Ground-state bootstrap of a chain of quartic oscillators

On the whole of ℝ³, with ħ = 1, H = 0.125p_x² + 0.5p_y² + 0.5p_z² + V and
  V = (x² + y² + z²) + (x⁴ + y⁴ + z⁴) + 0.25[(x² − y²)² + (y² − z²)²].
Bound the ground energy E₀ on both sides.

Bounds, including derived ones, are rounded outwards (lower ones down, upper ones up). Widths and growth factors come from the printed numbers, and keep two significant digits.

Expanded, V = 1.25x⁴ − 0.5x²y² + 1.5y⁴ − 0.5y²z² + 1.25z⁴ + x² + y² + z². The ground state is invariant under z → −z, y → −y and x → −x. The partial derivatives of V are
  V_x = 5x³ − xy² + 2x
  V_y = −x²y + 6y³ − yz² + 2y
  V_z = −y²z + 5z³ + 2z
Stationarity, ⟨[H, O]⟩ = 0, gives
  O = xp_x: ⟨p_x²⟩ = 20⟨x⁴⟩ − 4⟨x²y²⟩ + 8⟨x²⟩
  O = yp_y: ⟨p_y²⟩ = −⟨x²y²⟩ + 6⟨y⁴⟩ − ⟨y²z²⟩ + 2⟨y²⟩
  O = zp_z: ⟨p_z²⟩ = −⟨y²z²⟩ + 5⟨z⁴⟩ + 2⟨z²⟩
So E₀ = ⟨ε⟩, with ε = 3.75x⁴ − 1.5x²y² + 4.5y⁴ − 1.5y²z² + 3.75z⁴ + 2x² + 2y² + 2z².

Every state has ⟨O†O⟩ ≥ 0, and the ground state also has ⟨O†[H, O]⟩ ≥ 0, as O cannot lower its energy. For O = ∂_x + W, with a polynomial W, these are ⟨P⟩ ≥ 0 and ⟨N⟩ ≥ 0, where
  P = 4xV_x + W² − W_x, N = ½V_xx − 2WV_x + 0.125W_x² + 0.5W_y² + 0.5W_z², and likewise in the other variables, with their own ⟨p²⟩ from above as the first term of P.

From below:
  O = ∂_x + 3.2x: P₁ = 20x⁴ − 4x²y² + 18.24x² − 3.2
  O = ∂_y + 1.8y: P₂ = −x²y² + 6y⁴ − y²z² + 5.24y² − 1.8
  O = ∂_z + 1.8z: P₃ = −y²z² + 5z⁴ + 5.24z² − 1.8
  ε − 0.125P₁ − 0.5P₂ − 0.5P₃ = 1.25x⁴ − 0.5x²y² + 1.5y⁴ − 0.5y²z² + 1.25z⁴ − 0.28x² − 0.62y² − 0.62z² + 2.2
This equals 1.98 + vᵀGv, where the positive pivots of G's Gaussian elimination show that it is a sum of squares:
  v = (z², y², x², 1), G = [1.25, −0.25, 0, −0.31; −0.25, 1.5, −0.25, −0.31; 0, −0.25, 1.25, −0.14; −0.31, −0.31, −0.14, 0.22], pivots ≈ 1.3, 1.5, 1.2, 0.013
Hence E₀ ≥ 1.98.

From above:
  O = ∂_x + 4.3x: N₄ = −43x⁴ + 8.6x²y² − 9.7x² − 0.5y² + 3.31125
  O = ∂_y + 2.9y: N₅ = 5.8x²y² − 34.8y⁴ + 5.8y²z² − 0.5x² − 2.6y² − 0.5z² + 5.205
  O = ∂_z + 2.7z: N₆ = 5.4y²z² − 27z⁴ − 0.5y² − 3.3z² + 4.645
  −ε − 0.14N₄ − 0.2N₅ − 0.21N₆ = 2.27x⁴ − 0.864x²y² + 2.46y⁴ − 0.794y²z² + 1.92z⁴ − 0.542x² − 1.305y² − 1.207z² − 2.480025
This equals −3.02 + vᵀGv:
  v = (z², y², x², 1), G = [1.92, −0.397, 0, −0.6035; −0.397, 2.46, −0.432, −0.6525; 0, −0.432, 2.27, −0.271; −0.6035, −0.6525, −0.271, 0.539975], pivots ≈ 1.9, 2.4, 2.2, 0.019
Hence E₀ ≤ 3.02.

Give weight 1 to x, y and z and weight 2 to each momentum. Both conditions, for all O up to a total weight, and stationarity, for products of two such O, form a semidefinite program in the moments. Its least and greatest ⟨H⟩ bound E₀, and its duals are checked exactly. The width between the bounds is relative to the zero-point energy, E₀ − min V ≈ 2.35.

constraints | free moments | lower | upper | width | seconds
⟨V⟩ with position moments only | 9 | 0 | none | — | 0.05
weight 2, without ⟨O†[H, O]⟩ ≥ 0 | 9 | 1.99 | none | — | 0.07
weight 2 (13 operators) | 9 | 1.99 | 3.00 | 0.43 | 0.1
weight 3 (32 operators) | 22 | 2.3488 | 2.381 | 0.014 | 0.2
weight 4 (71 operators) | 43 | 2.3510900 | 2.35145 | 1.5×10⁻⁴ | 0.7
weight 5 (140 operators) | 81 | 2.35109960 | 2.35109993 | 1.4×10⁻⁷ | 3

Trial states give E₀ ≤ 2.35140 (Hartree product) and E₀ ≤ 2.35109964 (24 oscillator states a variable). The bootstrap's upper bound passes the first at weight 5.

With constraints left out at weight 4, each bound's distance from the opposite end of the best interval, [2.35109960, 2.35109964], grows by the factor in brackets:

restriction | lower | upper
momenta appear in no product | 2.3440 (×740) | 3.00 (×1900)
no product of two momenta | 2.351025 (×7.7) | 2.35148 (×1.1)
⟨O†[H, O]⟩ ≥ 0 only to weight 3, stationarity kept | 2.3488 (×240) | 2.381 (×85)
⟨O†O⟩ only to weight 3 | 2.3489 (×230) | 2.3584 (×21)
no O of weight 4 acts on x | 2.35082 (×29) | 2.3560 (×14)

The same constraints bound other means. The further columns are uncertified.

mean of | certified at weight 4 | a loose optimum at weight 2, without ⟨O†[H, O]⟩ ≥ 0 | Hartree product state
x² | [0.13161, 0.13169] | 0.1578 | 0.13
y² | [0.21883, 0.21911] | 0.28 | 0.22
z² | [0.22630, 0.22654] | 0.28 | 0.23
x²y² | [0.02917, 0.02925] | 0.044 | 0.029
y²z² | [0.05029, 0.05045] | 0.079 | 0.050
x²z² | [0.02977, 0.02986] | 0.045 | 0.030
x⁴ | [0.04881, 0.04886] | 0.02489 | 0.049
p_x² | [1.91283, 1.91322] | 1.58 | 1.91

The loose optimum has ⟨x⁴⟩/⟨x²⟩² = 1.00, as if |x| took a single value, while the true ratio is in [2.814, 2.821]. The variance of z is at least 0.226, so the dipole sum rule makes its polarizability at least 4 × 0.226² ≥ 0.204. The harmonic approximation min V + ½Σω, with min V ≈ 0 and ω ≈ 0.71, 1.41, 1.41, gives 1.765, which is provably too low.